Stretching zero-point energy of fluoroformic acid

Consider the 4 bonds of fluoroformic acid (SMILES O=C(O)F), with the dihedral O–C–O–H near 0°, leaving out all other motion: 1 is C–F (1.325 Å, a = 2.2 Å⁻¹); 2 is C–O (1.188 Å, a = 2.28 Å⁻¹); 3 is C–O (1.329 Å, a = 2.18 Å⁻¹); 4 is O–H (0.971 Å, a = 2.3 Å⁻¹). With Δrᵢ a bond's extension and aᵢ its Morse parameter, let xᵢ = aᵢΔrᵢ ∈ ℝ, pᵢ = −i∂/∂xᵢ and yᵢ = 1 − exp(−xᵢ). Wilson's kinetic matrix and B3LYP/def2-SVP force constants, rounded and without couplings under 0.4%, give symmetric matrices g and f. In cm⁻¹, H = p·gp + y·fy, with

p·gp = 11.1p₁² + 12.8p₂² + 11.7p₃² + 94.1p₄² − 7.8p₁p₂ − 4.2p₁p₃ − 8.6p₂p₃ − 3.2p₃p₄,
y·fy = 34700y₁² + 73100y₂² + 39700y₃² + 38600y₄² + 11000(y₁y₂ + y₂y₃) + 9200y₁y₃ − 450y₁y₄ − 1100y₂y₄ + 590y₃y₄.

Bound its lowest eigenvalue E. All claims are about this model, not about experiment.

Bounds, including any figure marked "at least", are rounded outwards (lower ones down, upper ones up); within lower bounds, ε and d·η/2 are rounded up, and the bonds' energies down. The percentages below come from the printed numbers.

Uncoupled, each bond would be a Morse oscillator with energy √(gᵢᵢfᵢᵢ) − gᵢᵢ/4, in all 617.846 + 964.106 + 678.610 + 1882.324 = 4142.886. Since |2gᵢⱼpᵢpⱼ| ≤ ε(gᵢᵢpᵢ² + gⱼⱼpⱼ²) for ε = |gᵢⱼ|/√(gᵢᵢgⱼⱼ), and likewise for f, paying for the cross terms leaves the shares (0.487, 0.32, 0.414, 0.951) of the gᵢᵢ and (0.759, 0.776, 0.765, 0.974) of the fᵢᵢ. So E ≥ 375.97 + 481 + 382.33 + 1811.87 = 3051.17, and with one quantum in bond 1 the next level is at least 3795.

Completing a square with any vector field F(x) gives p·gp ≥ div F − F·g⁻¹F. Take F = N(y − η) for a matrix N with diagonal d, so that div F = Σdᵢ(1 − yᵢ), and put η = f⁻¹d/2. What remains is a quadratic form, and

E ≥ tr N − d·η/2 whenever f − Nᵀg⁻¹N ⪰ 0.

For N = diag(442.5, 670.4, 467.8, 1863.7) that matrix has the pivots 12400, 18200, 6710, 0.850, and E ≥ 3444.4 − 26.13. The choice N = √(gf) makes the matrix vanish. Its trace is half the sum of the harmonic frequencies 1018.9, 1329.5, 1973.0, 3811.8, which before their rounding is at least 4066.61. It has d = (585.13, 931.68, 644.18, 1905.62) and η = (0.00687, 0.00556, 0.00636, 0.0248), whose unrounded values give d·η/2 ≤ 30.24.

From above, take the product of exp(−bᵢ(1 − mᵢ)xᵢ + bᵢyᵢ), with b = (55.91, 75.57, 58.25, 20.25) and means ⟨y⟩ = m = (0.0073, 0.00575, 0.00676, 0.0248). Its energy is 2056.50 (kinetic) + 2056.85 (variances) + 31.02 (m·fm). Ritz's method multiplies it by polynomials in y. Each distance below is to the best opposite bound, 4036.37 or 4036.73, relative to the anharmonic correction 30.24.

method | bound | distance | time
N diagonal | ≥ 3418.27 | 2050% | 20 ms
N on bonds that meet (12 entries) | ≥ 4029.6 | 24% | 30 ms
N full (16 entries) | ≥ 4036.37 | 1.2% | 7 ms
degree 0 (1 function) | ≤ 4144.4 | 357% | 30 ms
degree 2 (15 functions) | ≤ 4046.1 | 32% | 30 ms
degree 4 (70 functions) | ≤ 4037.7 | 4.4% | 30 ms
degree 6 (210 functions) | ≤ 4036.84 | 1.6% | 40 ms
degree 8 (495 functions) | ≤ 4036.74 | 1.2% | 50 ms
degree 12 (1820 functions) | ≤ 4036.73 | 1.2% | 90 ms

Temple's inequality cannot start, since 3795 is 242 below the trial energy. So 4036.37 ≤ E ≤ 4036.73 for fluoroformic acid, and the uncoupled value is too high by at least 100.

Forcing some entries of N to zero, and maximizing its trace again, shows what the 5 kinds of pair with the largest |NᵢⱼNⱼᵢ| are worth; the loss is the fall in the lower bound. Couplings are relative to the geometric mean of the diagonal, and the correlation of the y's is the Ritz state's.

pairs | bonds | in g | in f | correlation | loss
(2,3) | C–O, C–O | −0.351 | 0.102 | −0.225 | 230
(1,2) | C–F, C–O | −0.327 | 0.109 | −0.216 | 200
(1,3) | C–F, C–O | −0.184 | 0.124 | −0.169 | 79
(3,4) | C–O, O–H | −0.048 | 0.008 | −0.026 | 17
(2,4) | C–O, O–H | 0 | −0.010 | 0.004 | 2.8

For other masses, recalculate the full N, and the Ritz value at degree 12 with b and m adapted to the new g. A deuteron on bond 4 makes g₄₄ = 49.89 and 3528.81 ≤ E ≤ 3529.16.

Gaps and ratios use the printed bounds unless stated. Intermediate decimals and uncertified values are each rounded from full precision. The final lower bound is that of the full N, kept to eight decimals.